Proving Temple's hypothesis for ¹A′, ³A′ and ³A″ in LiHeH⁴⁺ (isosceles triangle with apex angle 30°, R = 1.25 bohr)

Two electrons move in the continuum around fixed nuclei: Li and H are each a distance R from He, at an angle of 30°, where R = 1.25. In atomic units Ĥ = h₁ + h₂ + 1/r₁₂, with h = −∇²/2 − 3/r_Li − 2/r_He − 1/r_H. Energies omit the nuclear repulsion, 3/0.6471 + 2/1.25 + 6/1.25 ≈ 11.036. The point group is Cs, with Li at (0.46, 0, 0), He at (−0.76, −0.29, 0) and H at (0.15, 0.57, 0). In each of the sectors ¹A′ (totally symmetric), ³A′ and ³A″ (transforming like z), the levels are E₀ ≤ E₁ ≤ …, with each multiplet counted once. How much repulsion must a bound on E₁ keep for Temple's inequality to bound E₀?

Bounds are rounded outwards (lower ones and ρ down, upper ones up). Gaps and widths come from the printed numbers, and the gaps are rounded up.

For a normalized ψ of K symmetrized correlated Gaussians, λ = ⟨Ĥ⟩ is an upper bound and r = (Ĥ − λ)ψ is the residual. If λ < ρ ≤ E₁, then (Ĥ − E₀)(Ĥ − ρ) ≥ 0, which gives Temple's E₀ ≥ λ − ‖r‖²/(ρ − λ). Even with half its kinetic energy, h is certified to stay above −12.8. So with T the electrons' kinetic energy and any s > 0, Ĥ + c ≥ (T + s)/2 for c = 25.6 + s/2. Dividing the product by Ĥ + c discounts the residual's short wavelengths, and gives the weighted bound E₀ ≥ λ − μ(ρ + c)/(ρ − λ) for a certified μ ≥ 2⟨r|(T + s)⁻¹|r⟩. Both norms are rounded up far enough to cover the rounding of λ.

The states of h below −0.93 are counted by the eigenvalues above 1 of its Birman–Schwinger kernel. Expanding that in 1950 Sturmians, with a bound on the rest, shows that eigenvalue number 30 is at most 0.964, so there are only 29: 19×a′ + 10×a″. Gaussian orbitals |i⟩ approximate those, and 6×a′ + 3×a″ more, marked °, allow for correlation. Bounds on their residuals prove h ≥ Σ eᵢ|i⟩⟨i| − 0.93(1 − P), where P projects on all 38. These are the main ones used below, with their radius about the centre of charge, their mean inverse distance from each kind of centre (which shows where they sit) and their e:

orbital | √⟨r²⟩ | ⟨1/r_Li⟩ | ⟨1/r_He⟩ | ⟨1/r_H⟩ | e
1a′ | 0.667 | 2.97 | 0.88 | 1.63 | −7.723
2a′ | 1.01 | 1.08 | 2.12 | 0.89 | −4.899
3a′ | 1.15 | 1.15 | 0.79 | 1.47 | −3.638
1a″ | 1.27 | 0.99 | 0.77 | 0.91 | −3.271
4a′ | 1.7 | 0.94 | 0.56 | 0.77 | −2.762
5a′ | 1.6 | 0.88 | 0.93 | 0.75 | −2.343
2a″ | 1.9 | 0.64 | 0.68 | 0.61 | −2.003
7a′ | 2.3 | 0.56 | 0.71 | 0.51 | −1.993
3a″ | 2.1 | 0.57 | 0.52 | 0.59 | −1.813
9a′ | 2.6 | 0.54 | 0.44 | 0.61 | −1.710
4a″ | 2.8 | 0.51 | 0.43 | 0.48 | −1.620
7a″ | 3.6 | 0.36 | 0.37 | 0.35 | −1.119
19a′ | 4.6 | 0.32 | 0.28 | 0.34 | −0.998
11a″° | 2.1 | 0.92 | 1.06 | 0.81 | −0.246
24a′° | 2.1 | 1.29 | 1.14 | 0.92 | −0.088
25a′° | 2.0 | 2.14 | 0.76 | 1.34 | −0.005

Without repulsion a configuration has its bare energy, the sum of its e. A state with an electron outside P is only known to lie above −7.723 − 0.93 = −8.653, a ceiling on every bound from these orbitals. Bazley's projection restores part of the repulsion: by Cauchy–Schwarz, 1/r₁₂ is at least the operator that is (Q r₁₂ Q)⁻¹ on a set Q of configurations and 0 elsewhere, so that replacement lowers every level. A bound is set either by an eigenvalue of the matrix inside Q or by something left outside. Q starts from the lowest two configurations. Each later step adds the lowest one outside if that holds the bound down, and otherwise the one that gains most at that step. The first few give a certificate: with their bare energies D on a diagonal and a rounded matrix M ≥ Q r₁₂ Q, completing squares in D + M⁻¹ − x leaves as many negative ones as there are eigenvalues below x. That is done with the exact M⁻¹ and shown rounded, without terms under 0.0005, and rounding M and x can leave it a little below the table's row for the same configurations. The conclusions use each table's last row, and not these short certificates. Each table also shows how far below λ the two bounds on E₀ fall with that ρ, rounded up.

¹A′ has 25·26/2 (a′⊗a′) + 13·14/2 (a″⊗a″) = 416 configurations. With K = 256 (55 s), λ = −13.6868133, ‖r‖² = 0.389, s = 5, c = 28.1 and μ = 8.71×10⁻⁶.

added to Q | its bare energy | ρ set by | ρ | ρ − λ | Temple gap | weighted gap
nothing |  | 1a′ 2a′ | −12.622 | 1.0648133 | 0.366 | 0.0001267
(1a′)² | −7.723 − 7.723 = −15.446 | 1a′ 2a′ | −12.622 | 1.0648133 | 0.366 | 0.0001267
1a′ 2a′ | −7.723 − 4.899 = −12.622 | Q's matrix | −11.743 | 1.9438133 | 0.201 | 0.0000733
1a′ 7a′ | −7.723 − 1.993 = −9.716 | Q's matrix | −11.728 | 1.9588133 | 0.199 | 0.0000728
1a′ 5a′ | −7.723 − 2.343 = −10.066 | Q's matrix | −11.713 | 1.9738133 | 0.198 | 0.0000724
(2a′)² | −4.899 − 4.899 = −9.798 | Q's matrix | −11.703 | 1.9838133 | 0.197 | 0.0000720
1a′ 24a′° | −7.723 − 0.088 = −7.811 | Q's matrix | −11.695 | 1.9918133 | 0.196 | 0.0000718
all 416 |  | Q's matrix | −11.605 | 2.0818133 | 0.187 | 0.0000691

Dropping the repulsion already gives ρ > λ. For the first three, with x = −11.729:

rows of M | rows of M⁻¹, to four decimals | diagonal of D + M⁻¹ − x
0.721  −0.161  −0.040 | 1.4344  0.2013  0.0439 | −2.2826
−0.161  1.195  −0.219 | 0.2013  0.8799  0.0869 | −0.0131
−0.040  −0.219  2.309 | 0.0439  0.0869  0.4421 | 2.4551

The quadratic form is about 2.455(v₃ + 0.018v₁ + 0.035v₂)² − 2.283(v₁ − 0.087v₂)² + 0.0013v₂². Outside Q nothing is below 1a′ 3a′ at −11.361, so E₁ ≥ −11.729, against the table's −11.728.

³A′ has 25·24/2 (a′⊗a′) + 13·12/2 (a″⊗a″) = 378 configurations. With K = 256 (52 s), λ = −11.787109, ‖r‖² = 0.363, s = 5, c = 28.1 and μ = 1.37×10⁻⁵.

added to Q | its bare energy | ρ set by | ρ | ρ − λ | Temple gap | weighted gap
nothing |  | 1a′ 3a′ | −11.361 | 0.426109 | 0.852 | 0.000539
1a′ 2a′ | −7.723 − 4.899 = −12.622 | 1a′ 3a′ | −11.361 | 0.426109 | 0.852 | 0.000539
1a′ 3a′ | −7.723 − 3.638 = −11.361 | Q's matrix | −10.572 | 1.215109 | 0.299 | 0.000198
1a′ 9a′ | −7.723 − 1.710 = −9.433 | Q's matrix | −10.559 | 1.228109 | 0.296 | 0.000196
3a′ 4a′ | −3.638 − 2.762 = −6.400 | Q's matrix | −10.550 | 1.237109 | 0.294 | 0.000195
1a′ 25a′° | −7.723 − 0.005 = −7.728 | Q's matrix | −10.545 | 1.242109 | 0.293 | 0.000194
1a′ 19a′ | −7.723 − 0.998 = −8.721 | Q's matrix | −10.539 | 1.248109 | 0.291 | 0.000193
all 378 |  | Q's matrix | −10.487 | 1.300109 | 0.280 | 0.000186

Dropping the repulsion already gives ρ > λ. For the first three, with x = −10.56:

rows of M | rows of M⁻¹, to four decimals | diagonal of D + M⁻¹ − x
1.352  −0.024  0.009 | 0.7399  0.0137  −0.0012 | −1.3221
−0.024  1.268  −0.265 | 0.0137  0.8070  0.0866 | 0.0060
0.009  −0.265  2.467 | −0.0012  0.0866  0.4147 | 1.5417

The quadratic form is about 1.542(v₃ − 0.001v₁ + 0.056v₂)² − 1.322(v₁ − 0.010v₂)² + 0.0013v₂². Outside Q nothing is below 1a′ 4a′ at −10.485, so E₁ ≥ −10.56, against the table's −10.559.

³A″ has 25·13 (a′⊗a″) = 325 configurations. With K = 256 (81 s), λ = −10.153339, ‖r‖² = 0.540, s = 5, c = 28.1 and μ = 3.80×10⁻⁵.

added to Q | its bare energy | ρ set by | ρ | ρ − λ | Temple gap | weighted gap
nothing |  | 1a′ 2a″ | −9.726 | 0.427339 | 1.27 | 0.001634
1a′ 1a″ | −7.723 − 3.271 = −10.994 | 1a′ 2a″ | −9.726 | 0.427339 | 1.27 | 0.001634
1a′ 2a″ | −7.723 − 2.003 = −9.726 | 1a′ 3a″ | −9.536 | 0.617339 | 0.875 | 0.001143
1a′ 3a″ | −7.723 − 1.813 = −9.536 | 1a′ 4a″ | −9.343 | 0.810339 | 0.667 | 0.000880
1a′ 4a″ | −7.723 − 1.620 = −9.343 | Q's matrix | −9.200 | 0.953339 | 0.567 | 0.000754
1a′ 7a″ | −7.723 − 1.119 = −8.842 | Q's matrix | −9.191 | 0.962339 | 0.562 | 0.000747
1a′ 11a″° | −7.723 − 0.246 = −7.969 | Q's matrix | −9.180 | 0.973339 | 0.555 | 0.000739
all 325 |  | Q's matrix | −9.162 | 0.991339 | 0.545 | 0.000726

Dropping the repulsion already gives ρ > λ. For the first three, with x = −9.201:

rows of M | rows of M⁻¹, to four decimals | diagonal of D + M⁻¹ − x
1.360  −0.154  −0.025 | 0.7422  0.0592  0.0090 | −1.0508
−0.154  1.931  −0.001 | 0.0592  0.5226  0.0010 | −0.0024
−0.025  −0.001  2.058 | 0.0090  0.0010  0.4860 | 0.1510

The quadratic form is about −1.051(v₁ − 0.056v₂ − 0.009v₃)² + 0.151(v₃ + 0.010v₂)² + 0.0009v₂². Outside Q nothing is below 1a′ 4a″ at −9.343, so E₁ ≥ −9.343.

Below, E₀ is enclosed by λ and the smallest gap. Separate Ritz calculations bound E₁ from above. The width of E₀'s enclosure is given relative to the ionization energy (the ion's ground energy, from a separate trial function, less this level's upper bound: −7.707 + 13.686 = 5.979 for ¹A′, −7.707 + 11.787 = 4.080 for ³A′, −7.707 + 10.153 = 2.446 for ³A″).

sector | leading configurations of E₀ → E₁ (uncertified) | E₀ | width | E₁ | E₁ − E₀
¹A′ | (1a′)² (96%) → 1a′ 2a′ (95%) | [−13.6868824, −13.6868133] | 0.0012% | [−11.605, −11.523] | [2.081, 2.164]
³A′ | 1a′ 2a′ (over 99%) → 1a′ 3a′ (98%) | [−11.787295, −11.787109] | 0.0046% | [−10.487, −10.450] | [1.300, 1.338]
³A″ | 1a′ 1a″ (97%) → 1a′ 2a″ (94%) | [−10.154065, −10.153339] | 0.030% | [−9.162, −9.125] | [0.991, 1.030]

The second Ritz value of ψ's Gaussians, −10.372 in ³A′ and −9.112 in ³A″, is above E₁ and would be a false ρ. The lowest triplet is ³A′, as the same methods give ³A″ ≥ −10.154065.